Glauber dynamics of the Ising antiferromagnet in a field on the triangular lattice with a site on every edge

Every site of the triangular lattice with a site on every edge (each corner site has 6 neighbours; each edge site has 2 neighbours) has a spin + or −. A configuration's weight has a factor 3/5 per bond with equal spins and 5 per +. At rate 1 each site is redrawn given the rest. Bound the generator's least nonzero decay rate Δ, for all large periodic systems whose sides are multiples of 6 cells.

All bounds and ranges are rounded outwards (lower limits down, upper ones up). The percentage width comes from the printed bounds.

Dobrushin's bound. A one-site difference between two coupled copies heals at rate 1. It spreads to a neighbour no faster than its influence, the total variation by which it changes that neighbour's law. So Δ ≥ 1 − Σ influence. Throughout, outside neighbours are treated as independent, even if shared or adjacent, which only adds cases. A site's law, as one neighbour (the partner) changes, with one row for each value of its odds:
other neighbours | odds +:− without the partner | P(+) if the partner is +, − | influence (decimals rounded up)
corner site:
+++++ | 243:625 | 729/3854, 81/206 | 0.2041
++++− | 27:25 | 81/206, 9/14 | 180/721
+++−− | 3:1 | 9/14, 5/6 | 4/21
++−−− | 25:3 | 5/6, 125/134 | 20/201
+−−−− | 625:27 | 125/134, 3125/3206 | 0.0419
−−−−− | 15625:243 | 3125/3206, 78125/78854 | 0.0161
edge site:
+ | 3:1 | 9/14, 5/6 | 4/21
− | 25:3 | 5/6, 125/134 | 20/201
Here weighting corner and edge sites 3:2 multiplies each term by the neighbour's weight over the site's, and 1 − max(4·4/21, 3·180/721) gives Δ ≥ 5/21.

Pairs. Minus the generator is a sum H of projectors hₓ = 1 − (conditional average over site x), which commute unless adjacent, so H² ≥ H + Σ{h,h′} over bonds. Also {h,h′} ≥ −c(th + h′/t) for any t > 0, with c the two sites' maximal correlation given the rest. The largest distinct values:
their odds without each other | joint weights | c²
243:625, 3:1 | [[729,405], [3125,625]] | 0.03887
243:625, 25:3 | [[3645,729], [15625,1125]] | 0.02030
27:25, 3:1 | [[81,45], [125,25]] | 3600²/(126·150·206·70) = 0.04755
27:25, 25:3 | [[405,81], [625,45]] | 32400²/(486·670·1030·126) = 0.02484
3:1, 3:1 | [[9,5], [5,1]] | 16²/(14·6·14·6) = 16/441
3:1, 25:3 | [[225,45], [125,9]] | 3600²/(270·134·350·54) = 80/4221
So c ≤ 0.2181. Then weighting corner and edge sites 7:4 multiplies each term by the neighbour's weight over the site's, and 1 − max((24/7)·0.2181, (7/2)·0.2181) gives Δ ≥ 0.236.

The coefficient of h may depend on the other sites, which h leaves alone. An exact check shows {h,h′} + ah + a′h′ ≥ 0 with these a, listed by the site's odds without its partner, for partner +, −:
corner site: 243:625 → 0.11, 0.07; 27:25 → 0.12, 0.16; 3:1 → 0.09, 0.18; 25:3 → 0.05, 0.16; 625:27 → 0.02, 0.13; 15625:243 → 0.01, 0.11
edge site: 3:1 → 0.33, 0.47; 25:3 → 0.18, 0.33
Over its bonds, a site's a add up, for example, to 6·0.11 = 0.66 amid ++++++ (corner); 0.07 + 5·0.12 = 0.67 amid +++++− (corner); 2·0.16 + 4·0.09 = 0.68 amid ++++−− (corner); 3·0.18 + 3·0.05 = 0.69 amid +++−−− (corner); 2·0.33 = 0.66 amid ++ (edge); 0.47 + 0.18 = 0.65 amid +− (edge); 2·0.33 = 0.66 amid −− (edge). The largest possible sum is 0.69, so Δ ≥ 0.31.

Clusters. A semidefinite program shares the products in H² among the bonds and the connected sets of k sites, so that each set's Σb{h,h′} + Σah is ≥ 0 for every boundary. Then Δ ≥ 1 − Σa, summed over the sets that contain a site.
k | shapes | boundary cases | Δ ≥ (each a constant) | Δ ≥ (each a depends on the neighbours) | unknowns in the latter | seconds
2 | 1 | 12 | 0.244 | 0.356 | 16 | 0.04
3 | 2 | 48 | 0.350 | 0.388 | 54 | 0.1
4 | 2 | 88 | 0.357 | 0.392 | 84 | 1
5 | 4 | 259 | 0.367 | 0.395 | 158 | 22
Without the positive products of non-neighbours, k = 5 gives 0.368.

Upper bound. Δ ≤ ⟨H²⟩/⟨H⟩ for any test function. Take Σεₓuₓ, with u = 1, −1 on +, − and ε alternating in sign, of size 3:2 on corner and edge sites. With dₓ = hₓuₓ, the ratio is 1 + 2Σ_bonds Re(ε*ε′)⟨dd′⟩/Σ_sites |ε|²⟨d²⟩. Each average lies between its extremes over all boundary conditions of a surrounding patch:
patch | ⟨d²⟩ corner | ⟨d²⟩ edge | ⟨dd′⟩ | Δ ≤
8 sites (0.03 s) | 0.755 to 0.791 | 0.418 to 0.739 | 0.09 to 0.15 | 0.595
10 sites (0.04 s) | 0.762 to 0.791 | 0.432 to 0.716 | 0.093 to 0.144 | 0.574
14 sites (0.07 s) | 0.768 to 0.789 | 0.46 to 0.575 | 0.099 to 0.115 | 0.491
20 sites (2 s) | 0.774 to 0.788 | 0.478 to 0.572 | 0.101 to 0.114 | 0.479
Per cell, the last is 1 + (−72·0.101)/(9·0.788 + 12·0.572). So 0.395 ≤ Δ ≤ 0.479, a width of 18% of the upper bound.